One electron on the bare nuclei of C₆H₆N₂ (SMILES C=Cc1ncccn1)

The 14 nuclei of C₆H₆N₂ are fixed by this idealized Z-matrix, in bohr and degrees:
C1
C2 C1 2.55
C3 C2 2.75 C1 125.5
N4 C3 2.55 C2 119 C1 0
C5 N4 2.55 C3 116 C2 180
C6 C5 2.6 N4 123.5 C3 0
C7 C6 2.6 C5 115.5 N4 0
N8 C7 2.55 C6 123.5 C5 0
H9 C1 2.05 C2 121.5 C3 0
H10 C1 2.05 C2 120.5 C3 180
H11 C2 2.05 C1 120 H9 180
H12 C5 2.05 N4 115 C3 180
H13 C6 2.05 C5 122 N4 180
H14 C7 2.05 C6 121 C5 180
One nonrelativistic electron in ℝ³ has H = −½Δ − Σ Zᵢ/rᵢ in atomic units. We enclose the deepest levels of this ion, C₆H₆N₂⁵⁵⁺.

Bounds are rounded outwards (lower ones down, upper ones up). Percentages come from the printed numbers.

Near a nucleus Z, the other 13 attract by Φ + U₁ + U₂ + …, where the multipole Uₗ has the angular mean square (Mₗrˡ)²/(2l+1), so M₁ is the field. Its 1s level should be near e = −Z²/2 − Φ. Distances are shown rounded, but all sums use them unrounded.
C1: Φ = 6/2.55 + 6/4.71 + 7/5.47 + 6/8.01 + 6/9.59 + 6/9.01 + 7/6.88 + 2×1/2.05 + 1/3.99 + 1/9.16 + 1/11.6 + 1/10.7 ≈ 9.478, so e ≈ −27.478. The fields, 0.92 from C2, 0.27 from C3, 0.24 from H9, 0.24 from H10 and 9 more, combine to M₁ = 1.52; M₂ = 0.470 and M₃ = 0.209.
C2: Φ = 6/2.55 + 6/2.75 + 7/4.57 + 6/6.86 + 6/7.85 + 6/6.80 + 7/4.47 + 1/4.02 + 1/4.001 + 1/2.05 + 1/8.45 + 1/9.90 + 1/8.37 ≈ 11.479, so e ≈ −29.479. The fields, 0.92 from C1, 0.79 from C3, 0.35 from N8, 0.34 from N4 and 9 more, combine to M₁ = 1.22; M₂ = 0.586 and M₃ = 0.247.
C3: Φ = 6/4.71 + 6/2.75 + 7/2.55 + 6/4.33 + 6/5.10 + 6/4.31 + 7/2.53 + 1/5.24 + 1/6.55 + 1/4.05 + 1/6.15 + 1/7.15 + 1/6.14 ≈ 13.979, so e ≈ −31.979. The fields, 1.1 from N8, 1.1 from N4, 0.79 from C2, 0.32 from C7 and 9 more, combine to M₁ = 0.707; M₂ = 0.717 and M₃ = 0.346.
N4: Φ = 6/5.47 + 6/4.57 + 2×6/2.55 + 6/4.54 + 6/5.13 + 7/4.51 + 1/4.98 + 1/7.52 + 1/6.34 + 1/3.89 + 1/6.39 + 1/7.18 ≈ 12.205, so e ≈ −36.705. The fields, 0.92 from C3, 0.92 from C5, 0.34 from N8, 0.29 from C6 and 9 more, combine to M₁ = 1.74; M₂ = 0.586 and M₃ = 0.239.
C5: Φ = 6/8.01 + 6/6.86 + 6/4.33 + 7/2.55 + 6/2.6 + 6/4.40 + 7/5.13 + 1/7.45 + 1/10.1 + 1/8.38 + 1/2.05 + 1/4.08 + 1/6.30 ≈ 12.037, so e ≈ −30.037. The fields, 1.1 from N4, 0.89 from C6, 0.32 from C3, 0.31 from C7 and 9 more, combine to M₁ = 1.72; M₂ = 0.595 and M₃ = 0.284.
C6: Φ = 6/9.59 + 6/7.85 + 6/5.10 + 2×7/4.54 + 2×6/2.6 + 1/9.47 + 1/11.6 + 1/8.87 + 1/4.07 + 1/2.05 + 1/4.06 ≈ 11.551, so e ≈ −29.551. The fields, 0.89 from C5, 0.89 from C7, 0.34 from N4, 0.34 from N8 and 9 more, combine to M₁ = 1.74; M₂ = 0.526 and M₃ = 0.255.
C7: Φ = 6/9.01 + 6/6.80 + 6/4.31 + 7/5.13 + 6/4.40 + 6/2.6 + 7/2.55 + 1/9.45 + 1/10.8 + 1/7.26 + 1/6.30 + 1/4.09 + 1/2.05 ≈ 11.948, so e ≈ −29.948. The fields, 1.1 from N8, 0.89 from C6, 0.32 from C3, 0.31 from C5 and 9 more, combine to M₁ = 1.74; M₂ = 0.592 and M₃ = 0.284.
N8: Φ = 6/6.88 + 6/4.47 + 6/2.53 + 7/4.51 + 6/5.13 + 6/4.54 + 6/2.55 + 1/7.71 + 1/8.47 + 1/4.72 + 1/7.18 + 1/6.40 + 1/3.90 ≈ 11.996, so e ≈ −36.496. The fields, 0.94 from C3, 0.92 from C7, 0.34 from N4, 0.30 from C2 and 9 more, combine to M₁ = 1.85; M₂ = 0.588 and M₃ = 0.248.

Cutting space into disjoint balls and their exterior, with Neumann conditions, lowers every level. For a nucleus alone in a ball of radius d, the slopes of hydrogen's regular s and p solutions at Zd give floors, in units of Z²: N (d = 0.8) has its first two levels above −0.503×49 and −0.181×49; C (d = 0.8) has its first two levels above −0.509×36 and −0.193×36; H (d = 0.6) has no level under −2.557. In C3's ball the others attract by at most Σ Z/(distance − 0.8) ≈ 6/3.91 + 6/1.95 + 7/1.75 + 6/3.53 + 6/4.30 + 6/3.51 + 7/1.73 + 1/4.44 + 1/5.75 + 1/3.25 + 1/5.35 + 1/6.35 + 1/5.34, which rounds up to 18.8. The exterior's potential is harmonic, so it is lowest on some ball's surface. For each ball, here are that attraction, the floors under its first two levels, and the floor under the potential on its surface.
ball | others | first | second | surface
C1 | 12.1 | −30.5 | −19.1 | −19.6
C2 | 15.0 | −33.4 | −22.0 | −22.5
C3 | 18.8 | −37.2 | −25.8 | −26.3
N4 | 15.9 | −40.6 | −24.8 | −24.7
C5 | 15.9 | −34.3 | −22.9 | −23.4
C6 | 15.1 | −33.5 | −22.1 | −22.6
C7 | 15.8 | −34.2 | −22.8 | −23.3
N8 | 15.6 | −40.3 | −24.5 | −24.4
H11 (the worst H) | 13.8 | −16.4 | – | −15.5
So at most 8 levels lie under ρ = −26.3, set by C3's surface, and the ground energy is at least −40.6, against −1568 for the united atom.

With that count, Temple's lower bound lies about σ²/(−26.3 − e) under the energy of a trial function with variance σ². A plain 1s has σ² ≈ M₁²/Z² + 9M₂²/2Z⁴ + 45M₃²/Z⁶. The factor 1 + Σ Uₗ(1/(lZ²) + r/((l+1)Z)), over l ≤ L, cancels those multipoles and gains about 9M₁²/4Z⁴ + 15M₂²/2Z⁶ + 525M₃²/8Z⁸.
C1: σ² ≈ 1.52²/36 + 0.470²/288 + 0.209²/1037 ≈ 0.065, and with every remainder bounded it is at most 0.066, costing 0.066/1.18 = 0.056. Polarizing gains 0.0040 + 3.6×10⁻⁵ + 1.7×10⁻⁶, and leaves σ² ≤ 0.0014, 0.00023, 0.00017 for L = 1, 2, 3.
C2: σ² ≈ 1.22²/36 + 0.586²/288 + 0.247²/1037 ≈ 0.043, and with every remainder bounded it is at most 0.044, costing 0.044/3.18 = 0.014. Polarizing gains 0.0026 + 5.5×10⁻⁵ + 2.4×10⁻⁶, and leaves σ² ≤ 0.0015, 0.00016, 7.5×10⁻⁵ for L = 1, 2, 3.
C3: σ² ≈ 0.707²/36 + 0.717²/288 + 0.346²/1037 ≈ 0.016, and with every remainder bounded it is at most 0.016, costing 0.016/5.68 = 0.0028. Polarizing gains 0.00087 + 8.3×10⁻⁵ + 4.7×10⁻⁶, and leaves σ² ≤ 0.0021, 0.00016, 2.3×10⁻⁵ for L = 1, 2, 3.
N4: σ² ≈ 1.74²/49 + 0.586²/534 + 0.239²/2614 ≈ 0.062, and with every remainder bounded it is at most 0.063, costing 0.063/10.4 = 0.0061. Polarizing gains 0.0028 + 2.2×10⁻⁵ + 6.5×10⁻⁷, and leaves σ² ≤ 0.00078, 9.5×10⁻⁵, 6.5×10⁻⁵ for L = 1, 2, 3.
C5: σ² ≈ 1.72²/36 + 0.595²/288 + 0.284²/1037 ≈ 0.083, and with every remainder bounded it is at most 0.085, costing 0.085/3.74 = 0.023. Polarizing gains 0.0051 + 5.7×10⁻⁵ + 3.2×10⁻⁶, and leaves σ² ≤ 0.0018, 0.00035, 0.00024 for L = 1, 2, 3.
C6: σ² ≈ 1.74²/36 + 0.526²/288 + 0.255²/1037 ≈ 0.085, and with every remainder bounded it is at most 0.086, costing 0.086/3.25 = 0.026. Polarizing gains 0.0053 + 4.4×10⁻⁵ + 2.5×10⁻⁶, and leaves σ² ≤ 0.0016, 0.00032, 0.00024 for L = 1, 2, 3.
C7: σ² ≈ 1.74²/36 + 0.592²/288 + 0.284²/1037 ≈ 0.085, and with every remainder bounded it is at most 0.086, costing 0.086/3.65 = 0.024. Polarizing gains 0.0053 + 5.6×10⁻⁵ + 3.2×10⁻⁶, and leaves σ² ≤ 0.0018, 0.00036, 0.00025 for L = 1, 2, 3.
N8: σ² ≈ 1.85²/49 + 0.588²/534 + 0.248²/2614 ≈ 0.071, and with every remainder bounded it is at most 0.071, costing 0.071/10.2 = 0.0070. Polarizing gains 0.0032 + 2.2×10⁻⁵ + 7.0×10⁻⁷, and leaves σ² ≤ 0.00080, 0.00012, 8.1×10⁻⁵ for L = 1, 2, 3.

Lehmann's method treats the 8 functions together: if (H−λ)(H−ρ) is negative on the span of m of them, m levels lie between λ and ρ. Terms between sites are bounded by Cauchy–Schwarz. This and Ritz's upper bounds take 1.4 s of interval arithmetic. The table has each level's enclosure without polarization, its widths before rounding as L grows, and the best enclosure.
level | near | L=0 | widths at L=1, 2, 3 | best | width/Φ
1 | N4 | [−36.7114, −36.7052] | 7×10⁻⁵, 8×10⁻⁶, 5×10⁻⁶ | [−36.708165, −36.708158] | 6×10⁻⁵%
2 | N8 | [−36.5033, −36.4962] | 8×10⁻⁵, 1×10⁻⁵, 7×10⁻⁶ | [−36.499545, −36.499537] | 7×10⁻⁵%
3 | C3 | [−31.9816, −31.9787] | 0.0004, 3×10⁻⁵, 5×10⁻⁶ | [−31.979706, −31.979700] | 4×10⁻⁵%
4 | C5 | [−30.060, −30.036] | 0.0005, 9×10⁻⁵, 6×10⁻⁵ | [−30.04203, −30.04196] | 0.0006%
5 | C7 | [−29.972, −29.948] | 0.0005, 9×10⁻⁵, 6×10⁻⁵ | [−29.95383, −29.95375] | 0.0007%
6 | C6 | [−29.578, −29.551] | 0.0005, 0.0001, 7×10⁻⁵ | [−29.55673, −29.55665] | 0.0007%
7 | C2 | [−29.493, −29.478] | 0.0005, 5×10⁻⁵, 2×10⁻⁵ | [−29.48153, −29.48150] | 0.0003%
8 | C1 | [−27.534, −27.477] | 0.001, 0.0002, 0.0001 | [−27.4820, −27.4818] | 0.002%

The N levels spread over at least 0.208, from N4 up to N8. The C levels spread over at least 4.49, from C3 up to C1. To more digits C7's e is in [−29.9484559, −29.9484558], so level 5 lies between 0.00529 and 0.00538 below it. The balls' −40.6 was 11% too low.